Consistent marginals for the spin-½ Heisenberg tetramerized chain with a field along z

Each cell n ∈ ℤ has spins aₙ, bₙ, cₙ and dₙ of length ½ (ħ = 1), and

H = Σₙ [−aₙ·bₙ − bₙ·cₙ − cₙ·dₙ + dₙ·aₙ₊₁ − 0.5 (aᶻₙ + bᶻₙ + cᶻₙ + dᶻₙ)].

Bound the ground-state energy per cell, e, by requiring a cluster's density matrix to look translation invariant.

Gaps and percentages come from the printed, rounded numbers, unless stated otherwise.

On the consecutive sites a₁, b₁, c₁, d₁, a₂, b₂, c₂ (written a₁…c₂), sharing each term equally among its copies gives

K = −(1/2) (a₁·b₁ + a₂·b₂ + b₁·c₁ + b₂·c₂ + dᶻ₁) − c₁·d₁ + d₁·a₂ − (1/4) (aᶻ₁ + aᶻ₂ + bᶻ₁ + bᶻ₂ + cᶻ₁ + cᶻ₂),

whose translates add up to H. The lowest sectors of K begin at −1.708 for total Sᶻ = 3/2 (21 states), −1.90502 for 5/2 (7) and −1.5 for 7/2 (1). So e ≥ −1.9051 (bounds are verified and rounded outwards). Averaged over translations, the true state has the same reduced density matrix (marginal) on a₁b₁c₁ and a₂b₂c₂, and minimizing ⟨K⟩ under that condition raises the bound to −1.6765. To see what matters, each row below requires one more operator to have the same mean on all its copies in the cluster. Each was picked for its gain and simplicity, from up to 13 tried at that step.

operator | copies' means in the previous optimal density matrix | e ≥ | part of the full gain so far
aᶻₙ | 0.50, −0.12 | −1.7030 | 88%
cᶻₙ | 0.39, 0.50 | −1.6792 | 99%

The multipliers of these conditions add terms that cancel between translates. Rounded, they give the certificate

K′ = −0.5 a₁·b₁ − 0.5 a₂·b₂ − 0.5 b₁·c₁ − 0.5 b₂·c₂ − c₁·d₁ + d₁·a₂ + 0.15 aᶻ₁ − 0.65 aᶻ₂ − 0.25 bᶻ₁ − 0.25 bᶻ₂ − 0.6 cᶻ₁ + 0.1 cᶻ₂ − 0.5 dᶻ₁.

The lowest sectors of K′ begin at −1.665 for total Sᶻ = ½, −1.67961 for 3/2 and −1.67909 for 5/2. So e ≥ −1.6797. The last row's −1.6792 uses the multipliers before rounding, and the full −1.6765 uses all the conditions, in separate certificates.

On b₁…a₃, equal shares give −1.7332, and equal marginals on b₁…a₂ and b₂…a₃ give −1.6761.

operator | copies' means in the previous optimal density matrix | e ≥ | part of the full gain so far | lost if only this row is dropped (from unrounded values)
aᶻₙ | 0.15, −0.13 | −1.7119 | 37% | 41%
bᶻₙ | 0.49, 0.37 | −1.6860 | 83% | 42%
dₙ·aₙ₊₁ | −0.56, −0.68 | −1.6793 | 94% | 9%
bₙ·cₙ | 0.245, 0.229 | −1.6768 | 99% | 4%

Rounded, the multipliers of these conditions give

K″ = −a₂·b₂ − 0.2 b₁·c₁ − 0.8 b₂·c₂ − 0.5 c₁·d₁ − 0.5 c₂·d₂ + 0.6 d₁·a₂ + 0.4 d₂·a₃ − 0.1 aᶻ₂ − 0.4 aᶻ₃ + 0.05 bᶻ₁ − 0.55 bᶻ₂ − 0.25 cᶻ₁ − 0.25 cᶻ₂ − 0.25 dᶻ₁ − 0.25 dᶻ₂.

On ↑↑↑↑↑↑↑↓, ↑↑↑↑↑↑↓↑, ↑↑↑↑↑↓↑↑, ↑↑↑↑↓↑↑↑, ↑↑↑↓↑↑↑↑, ↑↑↓↑↑↑↑↑, ↑↓↑↑↑↑↑↑, ↓↑↑↑↑↑↑↑ the matrix is [[−1.3, 0.2, 0, 0, 0, 0, 0, 0], [0.2, −1.2, −0.25, 0, 0, 0, 0, 0], [0, −0.25, −0.6, −0.4, 0, 0, 0, 0], [0, 0, −0.4, −0.05, −0.5, 0, 0, 0], [0, 0, 0, −0.5, −1.2, 0.3, 0, 0], [0, 0, 0, 0, 0.3, −1.3, −0.25, 0], [0, 0, 0, 0, 0, −0.25, −0.9, −0.1], [0, 0, 0, 0, 0, 0, −0.1, −1.45]]. The lowest sectors of K″ begin at −1.664 for total Sᶻ = 1, −1.677 for 2 and −1.67862 for 3. So e ≥ −1.6787. The last row's −1.6768 uses the multipliers before rounding, and the full −1.6761 uses all the conditions, in separate certificates.

Matrix-product states of bond dimension χ give e ≤ −1.6650 (χ = 2), −1.67373 (χ = 4) and −1.67378 (χ = 8 to 32). The best product state found has −1.52930, so the correlation energy is about 0.14448. The table's three lower bounds impose no condition, equal means for the terms of H, and equal marginals. The gap from the third to −1.67378 is given relative to the correlation energy.

best cluster tried of each length | states | no condition | terms of H | marginals | gap | time
a₁…a₂ | 32 | −2.029 | −1.691 | −1.691 | 12% | 0.03 s
a₁…b₂ | 64 | −1.901 | −1.6787 | −1.6785 | 3.3% | 0.05 s
a₁…c₂ | 128 | −1.9051 | −1.6767 | −1.6765 | 1.9% | 0.07 s
b₁…a₃ | 256 | −1.7332 | −1.6763 | −1.6761 | 1.6% | 0.1 s
a₁…a₃ | 512 | −1.860 | −1.67471 | −1.67447 | 0.48% | 0.7 s
d₁…a₄ | 1024 | −1.721 | −1.67421 | −1.67406 | 0.19% | 3 s

Hence −1.67406 ≤ e ≤ −1.67378. The lower bound comes from the marginals on d₁…a₄, by a separate certificate that is not printed. On d₁…a₄, operators outside H close 35% of the gap left at −1.67421.

uncertified mean | optimum on 7 spins | on 10 | trial state
aₙ·bₙ | 0.163 | 0.159 | 0.158
bₙ·cₙ | 0.237 | 0.234 | 0.234
cₙ·dₙ | 0.162 | 0.159 | 0.158
dₙ·aₙ₊₁ | −0.611 | −0.622 | −0.623
aᶻₙ | 0.070 | 0.063 | 0.063
bᶻₙ | 0.435 | 0.437 | 0.437
cᶻₙ | 0.435 | 0.437 | 0.437
dᶻₙ | 0.068 | 0.063 | 0.063

The optimum has entropy 0.99 bits on a₁…c₂ but 1.31 on a₁b₁c₁, a drop that no translation-invariant state can have. On d₁…a₄ the drop is 0.15 bits.

With coefficient g on O = aᶻₙ + bᶻₙ + cᶻₙ + dᶻₙ, equal marginals within d₁…a₄ and freshly optimized trial states with χ ≤ 16 give:

g | e ≥ | e ≤ | product state | gap | ⟨O⟩ at the optimum | in the trial state
−0.25 | −1.42447 | −1.42378 | −1.16320 | 0.26% | 0.996 | 1.000
−0.5 | −1.67406 | −1.67378 | −1.52930 | 0.19% | 1.000 | 1.000
−0.75 | −2.000001 | −1.999999 | −2.000000 | too little correlation energy | 2.000 | 2.000
−1 | −2.500004 | −2.499999 | −2.500000 | too little correlation energy | 2.000 | 2.000
−1.5 | −3.500001 | −3.499999 | −3.500000 | too little correlation energy | 2.000 | 2.000